The spin population of Al in AlB⁺ from energy bounds alone

AlB⁺ has a bond of 2.79 Å, with z pointing from Al to B. Ĥ is the Coulomb Hamiltonian of 5 electrons (12 more are frozen) in 8 orbitals: 5σ² 6σ² 7σ¹ of Hartree–Fock (ROHF) in cc-pVTZ, and the 5 virtual combinations closest to the STO-3G space. Its rounded integrals define a finite-basis problem, not the continuum one. Energies are in mEh, with totals counted from E(ROHF) = −266.221 Eh. The spin-averaged Fock levels are 5σ −742 (81% on B), 6σ −593 (84% on Al), 7σ −321 (86% on B), 2π −58 (92% on B), 3π 25 (92% on Al) and 8σ 84 (83% on Al). Percentages are uncertified weights of orbitals on atoms and, below, of vectors in excitations i → a of the ROHF determinant (only the largest are listed).

ψ is the lowest of 264 ²A₁ states (in C₂v), and A is the spin population of Al, n↑ − n↓ on that atom for the largest S_z. Operators are projected on these states. Atomic orbitals are the valence STO-3G functions, projected on the active orbitals and Löwdin-orthogonalized. Enclose ⟨A⟩ in ψ from the concavity of the lowest energy of Ĥ + λA, using a sharp floor under the second level and these trial states, found anew at each λ in fixed orbitals: configuration interaction truncated by excitation rank. Bounds are rounded outwards. Widths are taken from the printed bounds; other table entries, intermediate steps and diagnostics use unrounded values.

As exceptions, the worked example's bounds on ⟨A⟩, its δ, each λ* and ratios quoted in the text come from the printed numbers. The Ritz bound U is rounded up, and Temple's L down.

The ROHF value is 0.139. A's spectrum lies between A₋ = −2 and A₊ = 3. With ψ as a trial state, the lowest ²A₁ level of Ĥ + λ(A − 0.14) obeys E₀(λ) ≤ E₀(0) + λ(⟨A⟩ − 0.14). So ⟨A⟩ is enclosed by a Ritz bound U ≥ E₀(0) and Temple's L = E − σ²/(β − E) ≤ E₀(±λ), where E and σ are a trial state's mean energy and spread. β is the second level (at λ = 0, 61% 6σ → 7σ) rounded down, and is proved by an untimed Cholesky factorization after lifting the lowest state. λ is in mEh.

CISDT (156 functions) has U = −59.4. At λ = 200, L = −66.66 − 52.302²/(146 + 66.66) ≈ −79.6, so ⟨A⟩ ≥ 0.14 + (−79.6 + 59.4)/200 ≈ 0.03. At λ = −100, L = −75.07 − 49.529²/(35 + 75.07) ≈ −97.4, so ⟨A⟩ ≤ 0.14 + (−59.4 + 97.4)/100 ≈ 0.52.
λ | E | σ | β | L | ⟨A⟩
−500 | −429.9 | 39.8 | −366 | −454.8 | ≤ 0.94
−200 | −127.7 | 38.7 | −36 | −144.1 | ≤ 0.57
−100 | −75.1 | 49.5 | 35 | −97.4 | ≤ 0.52
−50 | −64.3 | 51.7 | 77 | −83.3 | ≤ 0.62
−20 | −60.9 | 52.3 | 102 | −77.7 | ≤ 1.06
0 | −59.5 | 52.5 | 117 | −75.1 | –
50 | −58.3 | 52.7 | 146 | −72.0 | ≥ −0.12
100 | −59.6 | 52.7 | 155 | −72.5 | ≥ 0.00
200 | −66.7 | 52.3 | 146 | −79.6 | ≥ 0.03
500 | −107.3 | 51.3 | −53 | −155.9 | ≥ −0.06
1000 | −434.4 | 37.1 | −435 | none | –

Summed over excited states, the uncertified curvature −E₀″(0) is χ = 2×0.270²/179 (61% 6σ → 7σ) + 2×0.276²/327 (63% 7σ → 8σ) + 2×0.0988²/469 (62% 6σ → 8σ) + … ≈ 0.00142. If the uncertainty δ = U − L(0) = 15.7 and χ stayed constant, ±λ would give a width of 2δ/λ + χλ, which is least, 0.42, at λ* = √(31.4/0.00142) ≈ 150. Of the actual 0.49, rounding aside, about 54% comes from the errors of L, 40% from curvature and the rest from the error of U.

For each trial space, trying round λ in a range set by λ*, the excitation gap and A's spread, and with the width in units of 0.0553, the distance from ROHF's 0.1386 to the uncertified true 0.1939:
trial | dimension | ms each | δ | λ* | best λ tried | lower | upper | width
ROHF | 1 | <0.1 | 370 | 720 | 200, −50 | −2 | A₊ | 90
CIS | 8 | 0.3 | 340 | 690 | ±200 | −1.3 | A₊ | 78
CISD | 68 | 0.4 | 20 | 170 | 200, −50 | 0.00 | 0.82 | 15
CISDT | 156 | 1 | 16 | 150 | 200, −100 | 0.03 | 0.52 | 8.9
CISDTQ | 245 | 3 | 0.042 | 7.7 | ±10 | 0.184 | 0.208 | 0.43

From CISDT to CISDTQ, δ shrinks 380-fold and the width 20-fold. The ROHF value, 0.1386, is first excluded by CISDTQ, and that proves that correlation in this space raises ⟨A⟩ by 0.045 to 0.070. ⟨A⟩ is positive, as CISDT is the first to prove. Of the uncertified shift, 0.0553, changes of spin occupation (chiefly 5σ +0.006, 6σ +0.012, 7σ −0.023 and 8σ +0.006) supply 0.0127. The other 0.0426 is off-diagonal, A_pq times the spin density matrix, with its largest terms from 7σ–8σ (2×0.314×0.0310 ≈ 0.019), 6σ–7σ (2×0.142×0.0532 ≈ 0.015) and 6σ–8σ (2×0.0353×0.0736 ≈ 0.0052).

Varying Al–B, with new orbitals but λ kept near its best value above, CISDTQ gives:
Al–B | ROHF value | β − U | δ | λ | lower | upper
2.40 Å | 0.169 | 160 | 0.060 | ±10 | 0.240 | 0.272
2.79 Å | 0.139 | 178 | 0.042 | ±10 | 0.184 | 0.208
3.30 Å | 0.094 | 203 | 0.019 | ±5 | 0.112 | 0.125
3.80 Å | 0.053 | 225 | 0.0070 | ±5 | 0.0581 | 0.0633
4.50 Å | 0.017 | 248 | 0.0015 | ±5 | 0.0176 | 0.0190

So ⟨A⟩ falls at each step from 2.40 Å to 4.50 Å.